Moment bounds for a linear trimer of e_g ions with seven electrons

The cluster has six orbitals and seven electrons, with model parameters in eV:
- ions A and C: orbitals z² and x²−y² at ε = 0; U = 4, J = 0.8
- ion B: orbitals z² and x²−y² at ε = −0.5; U = 4, J = 0.8
Each atom has Σ εᵢnᵢ + U Σ nᵢ↑nᵢ↓, plus Kanamori's (U − 5J/2)nᵢnⱼ − 2J Sᵢ·Sⱼ + J(c†ᵢ↑c†ᵢ↓cⱼ↓cⱼ↑ + h.c.) for each pair of its orbitals. The hopping −t Σσ (c†ᵢσ cⱼσ + h.c.) has t = 1 for A(z²)–B(z²) and B(z²)–C(z²).

E(S) is this finite model's lowest energy with total spin S, measured from 9.7 eV, the rounded minimum without hopping. Do high-degree operators on single atoms or bilinears between atoms give the better lower bound?

Bounds are rounded outwards (lower ones down, upper ones up). Gaps and percentages come from the printed numbers, and those marked ≤ are rounded up.

Writing n(s) for n electrons with spin s, the interacting atoms have these lowest energies at and near their fillings:
- A and C: 1(1/2) at 0; 2(0) at 3.2; 2(1) at 1.6; 3(1/2) at 8
- B: 2(0) at 2.2; 2(1) at 0.6; 3(1/2) at 6.5; 4(0) at 14

Without hopping, a lowest state has 2(1) on A, 3(1/2) on B and 2(1) on C, at 1.6 + 6.5 + 1.6. With it, numerical eigenvectors give E(1/2) ≤ −1.3973, E(3/2) ≤ −1.3512 and E(5/2) ≤ −1.1861. For certified lower bounds we minimize ⟨H⟩ over symmetric moments that make ⟨X†Y⟩ positive semidefinite for X and Y in one list for the whole cluster, in a state annihilated by Σnᵢ − 7, by the total Sᶻ − S and S⁺, and by operators that lead to an impossible sector. The list always has 1, c, c† and the bilinears within each atom.

One route adds the bilinears between atoms, which gives the D, Q and G conditions. The other makes each interacting atom's density matrix positive, and adds the spin-½ parts of its cubic operators c†cc and quintic ones c†c†ccc, with adjoints, in which just one orbital, a hopping one, appears an odd number of times. For example, with A's orbitals numbered in order, the commutator of c₁↑ with that atom's energy is 4n₁↓c₁↑ + 1.6n₂↑c₁↑ + 2.4n₂↓c₁↑ − 0.8S⁻₂c₁↓ + 0.8c†₁↓c₂↓c₂↑. Spin dressing adds Sᶻc↑ + S⁻c↓, with an ion's spin and another atom's hopping electron.

constraints | moments for each S | seconds | E(1/2) ≥ | E(3/2) ≥ | E(5/2) ≥ | gap/|E(1/2)|
atomic density matrices | 78, 78, 78 | 0.4 | −2.829 | −2.591 | −1.1862 | 102%
those + cubic | 154, 154, 154 | 0.3 | −1.596 | −1.549 | −1.1862 | 14%
those + cubic + quintic | 326, 326, 326 | 0.8 | −1.581 | −1.533 | −1.1862 | 13%
DQG | 126, 126, 126 | 0.4 | −1.678 | −1.4127 | −1.1862 | 20%
DQG + atomic density matrices | 136, 136, 136 | 0.7 | −1.618 | −1.3899 | −1.1862 | 16%
both routes | 360, 360, 360 | 1.2 | −1.4651 | −1.3513 | −1.1862 | 4.9%
both + spin dressing | 474, 474, 474 | 2.1 | −1.4123 | −1.3513 | −1.1862 | 1.1%

For the doublet, which hopping takes down to −1.40 eV, DQG leaves 1.5 times the gap that the atomic route does. The trial states put the quartet 46.1 meV above the doublet, and the table proves at least 46 meV. These are some uncertified optimal moments for S = 1/2, each rounded on its own, where a hop is Σσ (c†c + h.c.).

mean of | first row | with cubic | DQG | last row | trial state, symmetrized
electrons in A(z²) | 1.000 | 1.171 | 1.228 | 1.258 | 1.272
electrons in A(x²−y²) | 1.000 | 1.000 | 1.064 | 1.000 | 1.000
electrons in B(z²) | 1.000 | 1.339 | 1.299 | 1.425 | 1.456
electrons in B(x²−y²) | 2.000 | 1.318 | 1.118 | 1.059 | 1.000
spin squared on A | 2.000 | 1.737 | 1.580 | 1.639 | 1.626
spin squared on B | 0.750 | 1.148 | 1.368 | 1.240 | 1.272
hop A(z²)–B(z²) | 1.414 | 1.019 | 0.986 | 1.001 | 0.995
spin product of A and B | −0.375 | −0.439 | −0.606 | −0.234 | −0.222

Scaling every hopping changes the comparison as follows, leaving out S = 5/2 (within 1 meV throughout).

S | factor | E(S) ≤ | with cubic | gap | DQG | gap
1/2 | 0.25 | −0.1654 | −0.2480 | 50% | −0.431 | 161%
1/2 | 0.5 | −0.5055 | −0.658 | 30% | −0.780 | 54%
1/2 | 2 | −3.6608 | −3.998 | 9.2% | −3.895 | 6.4%
1/2 | 4 | −8.9231 | −9.426 | 5.6% | −9.065 | 1.6%
3/2 | 0.25 | −0.1755 | −0.2378 | 35% | −0.363 | 107%
3/2 | 0.5 | −0.5105 | −0.638 | 25% | −0.632 | 24%
3/2 | 2 | −3.5645 | −3.781 | 6.1% | −3.5786 | 0.40%
3/2 | 4 | −8.85979 | −8.998 | 1.6% | −8.86036 | ≤0.01%